A lower bound from overlapping impurity models for 2,6-naphthoquinodimethane in the Hubbard model

The molecule is C₁₂H₁₀, with the SMILES C=C1C=CC2=CC(=C)C=CC2=C1. Its 12 carbons, numbered in that order, have one π orbital each, and the 13 bonds are 1–2–…–8, 9–10–11–12, 2–12, 5–11 and 7–9. The Hamiltonian is H = −Σ tᵢⱼhᵢⱼ + U Σ nᵢ↑nᵢ↓, where hᵢⱼ = Σσ (c†ᵢσ cⱼσ + h.c.) hops along a bond. The hopping tᵢⱼ is 1.1 on 1–2, 3–4, 5–6, 7–8, 9–10 and 11–12, and 0.9 on the other bonds, with U = 4.

We bound E₀, the lowest energy of this finite lattice model with 12 π electrons, by writing H as small impurity models plus free electrons.

Bounds are rounded outwards (lower ones down, upper ones up). Gaps and their percentages come from the printed numbers.

The Hückel levels are ±2.307, ±1.821, ±1.384, ±1.277, ±0.814 and ±0.293, so 12 free electrons close a shell below a gap of 0.586. The best determinant found, which breaks spin symmetry with |n↑ − n↓| up to 0.86, gives −5.999 and a Lanczos vector of spin 0 over 853,776 determinants gives E₀ ≤ −7.453. The difference, 1.454, serves as the correlation energy.

Let P be the spin-summed density matrix of free electrons at a temperature τ. For τ = 1, the best of seven tried for single atoms, the chemical potential is 0.00 and the occupations, each rounded from its full value, are 1.82, 1.72, 1.60, 1.56, 1.39, 1.15, 0.85, 0.61, 0.44, 0.40, 0.28 and 0.18. In P, atom i is tied to just one other orbital, its bath fᵢ ∝ Σ Pᵢⱼcⱼ over j ≠ i. Since 4n↑n↓ = 2(n − 1)² + 2(n − 1), we take from H, for each atom, the two-orbital piece 2(nᵢ − 1)² − vΣσ(c†ᵢσfᵢσ + h.c.), with fᵢ normalized. What remains has no interaction, and the lowest energies of all the parts add up to a lower bound, although the fᵢ overlap. A piece's lowest energy is 1 − √(1 + 4v²). Below, fᵢ is row i of 100P, rounded and without its smallest entries, for the first of the equivalent atoms; v is tuned; and the slack is the piece's mean in the symmetry-averaged trial state less its bound.

atoms | fᵢ ∝ | v | energy ≥ | slack
1, 8 | 45c₂ − 3c₄ − 3c₁₁ | 0.46 | −0.3589 | 0.067
2, 7 | 45c₁ + 34c₃ + 34c₁₂ − 4c₅ − 2c₁₀ | 0.79 | −0.8699 | 0.138
3, 9 | 46c₄ + 34c₂ − 4c₁₁ − 3c₆ | 0.6 | −0.5621 | 0.095
4, 10 | 46c₃ + 34c₅ − 4c₁₂ − 3c₁ − 2c₇ | 0.6 | −0.5621 | 0.092
5, 11 | 43c₆ + 34c₄ + 33c₁₁ − 4c₂ − 4c₉ − 3c₈ | 0.75 | −0.8028 | 0.148
6, 12 | 43c₅ + 34c₇ − 4c₁₀ − 3c₃ − 2c₁₂ | 0.55 | −0.4867 | 0.123

The 12 pieces add up to at least −7.285. H's one-body matrix less theirs has eigenvalues e = ±0.5156, ±0.2356, ±0.1334, ±0.0217, ±0.0024 and ±0.0005, and the remainder is Σ e(n − 1) over those orbitals. With 12 electrons Σ e(n − 1) is at least −1.819, so E₀ ≥ −1.819 − 7.285 = −9.104. The 12 pieces' slacks add up to 1.326, which is 80% of the 1.651 between this and the upper bound. The pieces take so much hopping that the gap at the Fermi level shrinks from 0.586 to almost nothing in the remainder.

With P unrounded, τ sets how far the baths reach. A piece can also be a bond with its baths (orthogonalized to it and each other), any one-body terms and tuned shares of U. Each bound is found and verified in about 0.09 s for atoms and 0.5 s for bonds, and gaps are shares of the correlation energy.

τ | neighbours' share of Σ Pᵢⱼ², i ≠ j | E₀ ≥ from 12 atoms | gap | E₀ ≥ from 13 bonds | gap
0.1 | 87% | −10.345 | 199% | −8.581 | 78%
0.2 | 90% | −9.953 | 172% | −8.499 | 72%
0.3 | 93% | −9.665 | 152% | −8.444 | 68%
0.5 | 96% | −9.308 | 128% | −8.234 | 54%
0.7 | 98% | −9.154 | 117% | −8.051 | 41%
1 | 99% | −9.100 | 113% | −7.932 | 33%
2 | 99.9% | −9.155 | 117% | −8.048 | 41%

At τ = 1, the 18 connected triples with their baths (up to six orbitals, 25 s) give E₀ ≥ −7.717, a gap of 18%. Without baths, the bounds and gaps are −15.792 (574%) for atoms, −12.605 (354%) for bonds, −9.798 (161%) for triples and −8.319 (60%) for connected sets of four. At best, −7.717 ≤ E₀ ≤ −7.453. At other U, the best of those temperatures give:

U | best determinant | E₀ ≤ | τ | E₀ ≥ from atoms | gap | τ | E₀ ≥ from bonds | gap
0.5 | −14.291 | −14.350 | 0.2 | −14.524 | 295% | 0.1 | −14.392 | 71%
1 | −12.791 | −13.029 | 0.3 | −13.492 | 195% | 0.5 | −13.160 | 55%
2 | −9.893 | −10.737 | 0.5 | −11.752 | 120% | 0.7 | −11.029 | 35%
8 | −3.170 | −4.293 | 2 | −5.856 | 139% | 2 | −4.684 | 35%